Certifying the spin gap of an acyclic C₁₄H₁₆ hydrocarbon in the Pariser–Parr–Pople model

The molecule is C₁₄H₁₆, with the SMILES C=CC=CC=C(C=C)C=C(C=C)C=C. Its 14 carbons, numbered in that order, have one π orbital each, and the 13 bonds are 1–2–…–8, 9–10–11–12, 13–14, 6–9 and 10–13. The Hamiltonian is H = −Σ tᵢⱼhᵢⱼ + U Σ nᵢ↑nᵢ↓ + Σ Vᵢⱼ(nᵢ − 1)(nⱼ − 1), where hᵢⱼ = Σσ (c†ᵢσ cⱼσ + h.c.) hops along a bond. The hopping tᵢⱼ is 2.2 eV on 2–3, 4–5, 6–7, 6–9, 10–11 and 10–13, and 2.6 eV on the other bonds, with U = 11.26 eV. The geometry is idealized as flat, with bonds of 1.4 Å and 120° angles; 1–2–3–4, 2–3–4–5, 3–4–5–6, 4–5–6–7, 9–6–7–8, 5–6–9–10, 6–9–10–11, 13–10–11–12 and 9–10–13–14 are trans. The last sum has each pair of atoms once. At r Å apart, Vᵢⱼ is Ohno's form U/√(1 + (Ur/14.4)²) rounded to 0.01 eV, which at the shortest distances gives 7.59 eV at 1.40 Å, 5.25 eV at 2.425 Å and 4.68 eV at 2.80 Å.

For 14 π electrons in this finite lattice model, E(M) is the lowest energy with Sᶻ = M, that is, with total spin at least M. Is the ground state a singlet, and by what margin?

Bounds are rounded outwards (lower ones down, upper ones up). Gaps and percentages come from the rounded numbers.

The Hückel levels are ±5.1053, ±4.3533, ±3.7809, ±2.6000, ±2.4913, ±1.8579 and ±0.7942 eV, so 14 free electrons close a shell below a gap of 1.5884 eV. Atom by atom, the frontier orbitals are (0.36, 0.11, −0.38, −0.21, 0.37, 0.29, −0.08, −0.27, −0.26, −0.32, 0.09, 0.30, 0.09, 0.30) at −0.7942 eV and (0.36, −0.11, −0.38, 0.21, 0.37, −0.29, −0.08, 0.27, −0.26, 0.32, 0.09, −0.30, 0.09, −0.30) at 0.7942 eV. Atoms 1, 3, 5, 7, 9, 11 and 13 form one sublattice, against seven in the other, so Ovchinnikov's rule suggests S = 0.

Free electrons have −41.97 eV at M = 0 and −40.38 eV at M = 1. With the interaction, matrix-product states of bond dimension 200 give E(0) ≤ −30.019 eV and E(1) ≤ −28.487 eV.

The trial states suggest Δ = E(1) − E(0) ≈ 1.532 eV, but a positive lower bound on Δ needs a lower bound on E(1) above −30.019 eV. We minimize ⟨H⟩ over moments for which ⟨A†B⟩ is a positive semidefinite matrix, and verify the dual solution in interval arithmetic. The sector enters as ⟨A†Z⟩ = 0 for Z = Σnᵢ − 14 and, for M = 1, the total Sᶻ − 1. Moments are averaged over particle–hole conjugation. Rung 0 draws A and B from 1, cᵢσ, nᵢ, nᵢ↑nᵢ↓, cᵢ↑cᵢ↓ and the spins Sᵢ, and each later rung adds a family, all together with adjoints, spin-rotated images and i ↔ j.

rung | added | moments | seconds | E(0) ≥ | E(1) ≥ | Δ ≥ | Δ ≤
0 | – | 427 and 756 | 0.4 | −41.966 | −40.378 | −10.359 | 13.479
1 | nᵢ↓cᵢ↑ on the 14 atoms | 560 and 1029 | 0.8 | −34.701 | −33.594 | −3.575 | 6.214
2 | c†ᵢσ cⱼσ′ and cᵢσ cⱼσ′ on the 13 bonds | 1142 and 2441 | 9.2 | −31.054 | −29.715 | 0.304 | 2.567
3 | Sᶻᵢcⱼ↑ + S⁻ᵢcⱼ↓ on the 13 bonds | 1582 and 3321 | 15 | −30.813 | −29.460 | 0.559 | 2.326

Rung 2 is the first to prove Δ > 0, and the last bracket is 115% as wide as the expected gap. So the ground state is a singlet, as the sublattice count suggested, and these bounds put every other spin at least 0.559 eV higher. The differences of each rung's two lower bounds, 1.107, 1.339 and 1.353 eV from rung 1 on, are only estimates. At rung 1, a rotation-invariant mixture with only ⟨S²⟩ ≥ 2 has 560 moments and gives E(1) ≥ −34.701 eV, a loss of 1.107 eV.

Some uncertified moments at rung 3, beside the trial states', are:

moment | M = 0, optimum | M = 0, trial | M = 1, optimum | M = 1, trial
⟨Sᶻ₁⟩ | 0.000 | 0.000 | 0.142 | 0.143
⟨Sᶻ₂⟩ | 0.000 | 0.000 | −0.016 | −0.040
⟨Sᶻ₃⟩ | 0.000 | 0.000 | 0.158 | 0.200
⟨Sᶻ₄⟩ | 0.000 | 0.000 | 0.014 | −0.002
⟨Sᶻ₅⟩ | 0.000 | 0.000 | 0.145 | 0.173
⟨Sᶻ₆⟩ | 0.000 | 0.000 | 0.074 | 0.111
⟨Sᶻ₇⟩ | 0.000 | 0.000 | −0.007 | −0.022
⟨Sᶻ₈⟩ | 0.000 | 0.000 | 0.089 | 0.092
⟨h₁₂⟩ | 1.689 | 1.762 | 1.555 | 1.615
⟨h₂₃⟩ | 0.813 | 0.677 | 0.935 | 0.880
⟨h₃₄⟩ | 1.539 | 1.635 | 1.272 | 1.199
⟨h₄₅⟩ | 0.942 | 0.748 | 1.176 | 1.227
⟨h₅₆⟩ | 1.423 | 1.534 | 1.057 | 0.871
⟨h₆₇⟩ | 0.715 | 0.640 | 0.830 | 0.768
⟨h₆₉⟩ | 0.880 | 0.701 | 1.100 | 1.157
⟨h₇₈⟩ | 1.743 | 1.777 | 1.639 | 1.679